A lower bound worked in full for H₂PO⁺, (4e, 3o)

The model geometry is planar C2v, with these bond lengths in Å: P–O 1.46; each P–H 1.42. Angle: H1–P–H2 115°. H is the Coulomb Hamiltonian of 4 electrons in the 3 natural orbitals of a ¹A₁ CASSCF/cc-pVDZ solution, with 10 inner orbitals (6 a₁, 1 b₁, 3 b₂) kept full.

Orbitals (C2v labels; main atomic weights):
1 (a₁): on O; O 2s 49%, O 2p 30%
2 (b₁): π(P–O); O 2p 62%, P 3p 36%
3 (b₁): π*(P–O); P 3p 61%, O 2p 36%

With E_pq = Σ_σ a†_pσ a_qσ, and leaving out the constant energy of the nuclei and inner orbitals, H = Σ h_pq E_pq + ½ Σ (pq|rs)(E_pq E_rs − δ_qr E_ps). The integrals below, rounded to whole millihartrees (mEh), define this finite model, whose lower bounds say nothing about the continuum. Those not related to them by permutation symmetry are zero.
h₁₁ = −2776, h₂₂ = −2290, h₃₃ = −1895, h₂₃ = 455
(11|11) = 658, (22|22) = 532, (33|33) = 502, (11|22) = 509, (11|33) = 493, (22|33) = 501
(12|12) = 51, (13|13) = 64, (23|23) = 171
(11|23) = −178, (12|13) = −40, (22|23) = −127, (23|33) = −96

Enclose its lowest singlet energy E by a trial state and a certificate short enough to check.

Energy bounds are rounded outwards (lower ones down, upper ones up), and floors on eigenvalues are rounded down. Gaps come from the printed energies.

The determinant Φ with occupations |220⟩ has E₀ = 2h₁₁ + 2h₂₂ + (11|11) + (22|22) + 4(11|22) − 2(12|12) = −7008. These orthogonal functions have its spin:
E₃₂²Φ/2, with coupling to Φ (23|23) = 171, lies −2h₂₂ + 2h₃₃ − (22|22) + (33|33) − 4(11|22) + 4(11|33) + 2(12|12) − 2(13|13) = 670 above it
E₃₁²Φ/2, with coupling to Φ (13|13) = 64, lies −2h₁₁ + 2h₃₃ − (11|11) + (33|33) − 4(11|22) + 4(22|33) + 2(12|12) − 2(23|23) = 1334 above it
On Φ and these, H − E₀ has the lower triangle [0; 171, 670; 64, 51, 1334]. The coefficients 1, −0.24, −0.04 give E ≤ −7008 − 45.4944/1.0592 ≤ −7050.95. Full CI, which is numerically exact, gives E ≤ −7050.964, so the correlation energy E₀ − E is 42.964 mEh.

On 4 electrons, H is a sum over pairs of K = (h + h′)/3 + v, where h and h′ act on the pair's two electrons and v is their repulsion. A singlet has on average 3 singlet and 3 triplet pairs. Each costs at least K's lowest eigenvalue for its spin (the D condition). The normalized pair 11 has 2×(−2776)/3 + 658 = −1192.7, and 12 has (−2776 − 2290)/3 + 509 ± 51. Here are K's blocks, as rounded lower triangles, each with a floor on its eigenvalues that was proved by exact elimination.
Singlet 11, 22, 23, 33: [−1192.7; 51.0, −994.7; −56.6, 34.9, −723.0; 64.0, 171.0, 78.7, −761.3] ≥ −1216.2
Singlet 12, 13: [−1128.7; −66.3, −1000.0] ≥ −1156.8
Triplet 12, 13: [−1230.7; 13.7, −1128.0] ≥ −1232.5
Triplet 23: −1065.0
So E ≥ −3×1216.2 − 3×1232.5 = −7346.1, a gap of 687% of the correlation energy.

Holes give the Q condition. The full shell has the Fock elements F₁₁ = −2776 + 658 + 2×509 − 51 + 2×493 − 64 = −229, F₂₂ = −2290 + 532 + 2×509 − 51 + 2×501 − 171 = 40, F₃₃ = −1895 + 502 + 2×493 − 64 + 2×501 − 171 = 360 and F₂₃ = −84, and the energy tr(h + F) = −6790. Its 2 holes have −F for h and the same repulsion, and form one singlet pair.
Singlet 11, 22, 23, 33: [1116.00; 51.00, 452.00; −56.57, −60.81, 272.00; 64.00, 171.00, −16.97, −218.00] ≥ −260.97
Singlet 12, 13: [749.00; −134.00, 426.00] ≥ 377.64
So E ≥ −6790 − 260.97 = −7050.97, which is exact but for rounding, since any state of one pair is allowed.